Bounds on the magnetization curve of the spin-1 Heisenberg antiferromagnet on a six-coordinated tetragonal net, J = (1, 1/2, 2/3)

Spins 1 sit on an infinite six-coordinated tetragonal net. Its 3D cell has eight sites (A1 to A8), and A1(0,0,1) is A1 shifted by (0,0,1) cells. Each cell's 24 bonds form three symmetry classes:
class 1, J₁ = 1: A1–A1(0,0,1), A2–A2(0,0,1), A3–A3(0,0,1), A4–A4(0,0,1), A5–A5(0,0,1), A6–A6(0,0,1), A7–A7(0,0,1), A8–A8(0,0,1) (making chains)
class 2, J₂ = 1/2: A1–A3, A1–A3(0,0,1), A2–A5, A2–A5(0,0,1), A4–A6, A4–A6(0,0,−1), A7–A8, A7–A8(0,0,−1) (making chains)
class 3, J₃ = 2/3: A1–A2, A1–A6(1,0,−1), A2–A8(1,0,0), A3–A4, A3–A5(0,1,0), A4–A7(0,1,1), A5–A7, A6–A8 (making chains)
H = Σ J Sᵢ·Sⱼ − h Σ Sᶻᵢ counts each bond once, with ħ = 1. Bound the ground-state energy per site e at every h ≥ 0, and the field h* at which all spins become polarized.

Decimal bounds and ranges are rounded outwards (lower ends down, upper ends up), the cone's coefficient of sin²θ up and its highest h down. Gaps come from the rounded bounds.

Let c₁, c₂, c₃ be the mean of ⟨S·S⟩ over each class, and m that of ⟨Sᶻ⟩. Then e = c₁ + (1/2)c₂ + (2/3)c₃ − hm. A piece with total spin T has Tᶻ ≤ T, so any rising line under its levels, plotted against T, is an operator inequality in Tᶻ. Averaged over the piece's symmetry copies, it holds for these means in any state. S₁, S₂, … are a piece's spins as listed, and a sum of spins shares its letter with its quantum number.

The bond A1–A1(0,0,1) has levels −2, −1, 1 at T = 0, 1, 2, so c₁ ≥ max[−2, 2m − 2, 4m − 3].
The bond A1–A3 likewise gives c₂ ≥ max[−2, 2m − 2, 4m − 3].
The bond A1–A2 likewise gives c₃ ≥ max[−2, 2m − 2, 4m − 3].
(a) On the triangle {A1, A3, A3(0,0,1)}, T = S₁+S₂+S₃ gives S₁·S₂ + S₁·S₃ + S₂·S₃ = (1/2)T(T+1) − 3. Its lowest level for each T is −3, −2, 0, 3 at T = 0, 1, 2, 3, and Tᶻ averages to 3m. So
  c₁ + 2c₂ ≥ max[−3, 3m − 3, 6m − 4, 9m − 6].
(b) On the square {A1, A2(0,0,1), A2, A1(0,0,1)} (opposite corners first), K = S₁+S₂, L = S₃+S₄ and T = K+L give K·L = (1/2)T(T+1) − (1/2)L(L+1) − (1/2)K(K+1). Its lowest level for each T is −6, −5, −3, 0, 4 at T = 0, 1, 2, 3, 4, and Tᶻ averages to 4m. So
  2c₁ + 2c₃ ≥ max[−6, 4m − 6, 8m − 7, 12m − 9, 16m − 12].
(c) On the four-arm star {A1, A2, A1(0,0,1), A1(0,0,−1), A6(1,0,−1)}, K = S₂+S₃+S₄+S₅ and T = S₁+K give S₁·K = (1/2)T(T+1) − (1/2)K(K+1) − 1. Its lowest level for each T is −2, −3, −4, −5, −1, 4 at T = 0, 1, 2, 3, 4, 5, and Tᶻ averages to 5m. So
  2c₁ + 2c₃ ≥ max[−5, 20m − 17, 25m − 21].

Minimizing e under these, with c₁ ≤ 1, c₂ ≤ 1, c₃ ≤ 1 and |m| ≤ 1, gives a broken line:
h | optimal c₁, c₂, c₃ | optimal m | e ≥
0 to 11/12 | −2, −1/2, −1/2 | 0 | −31/12
11/12 to 43/12 | −3/2, −3/8, −1 | 1/4 | −113/48 − (1/4)h
43/12 to 13/3 | −4/3, −1/3, −5/6 | 1/3 | −37/18 − (1/3)h
13/3 to 35/6 | −1, 0, −1/2 | 1/2 | −4/3 − (1/2)h
35/6 to 79/12 | −1/3, 1/6, −1/6 | 2/3 | −13/36 − (2/3)h
79/12 to 95/12 | 0, 3/8, 0 | 3/4 | 3/16 − (3/4)h
above 95/12 | 1, 1, 1 | 1 | 13/6 − h
As e is concave in h, and its slope is at least −1, only the corners need proof, each by a positive combination of the inequalities. For example:
  h = 0: e = (1/12)c₁ + (1/4)(c₁ + 2c₂) + (2/3)(c₁ + c₃) ≥ −1/6 − 3/4 − 5/3 = −31/12
  h = 13/3: e = (1/12)(c₁ − 2m) + (1/4)(c₁ + 2c₂ − 6m) + (2/3)(c₁ + c₃ − 4m) ≥ −1/6 − 1 − 7/3 = −7/2
  h = 95/12: e = (3/4)(c₁ − 4m) + (2/3)(c₃ − 4m) + (1/4)(c₁ + 2c₂ − 9m) ≥ −9/4 − 2 − 3/2 = −23/4

Trial states give upper bounds. In the cone state the spins have azimuth 0° at A1, 140° at A2, 255° at A3, 35° at A4, 40° at A5, 135° at A6, 260° at A7, 355° at A8, advancing by 285°, 75° and 200° per cell along the axes, and one polar angle θ. So e ≤ −1.537 sin²θ + (13/6) cos²θ − h cos θ, which is least at cos θ ≈ 0.1350 h, up to 1.
State 1 has all spins up: c₁ = 1, c₂ = 1, c₃ = 1 and m = 1, so e ≤ 13/6 − h.

The pieces are added one at a time below. Gaps are relative to 1.537, the size of the trial energy at h = 0. The last column is what the inequalities allow once e is at most the trial energy, before that is rounded.
h | e ≥ from bonds | with (a) | with (b) | with (c) | e ≤ | gap | m over its saturated value
0 | −4.334 | −3.584 | −2.917 | −2.584 | −1.537 (cone) | 68% | ≤ 0.46
2 | −4.334 | −3.584 | −2.917 | −2.855 | −1.807 (cone) | 68% | ≤ 0.64
4 | −4.334 | −3.723 | −3.389 | −3.389 | −2.617 (cone) | 50% | 0.01 to 0.80
6 | −5.167 | −4.667 | −4.362 | −4.362 | −3.967 (cone) | 26% | 0.29 to 0.94

Above h = 95/12 the lower bound equals the polarized state's energy, so h* ≤ 95/12. The cone is lower than that state up to h = 7.407. So 7.407 ≤ h* ≤ 7.917.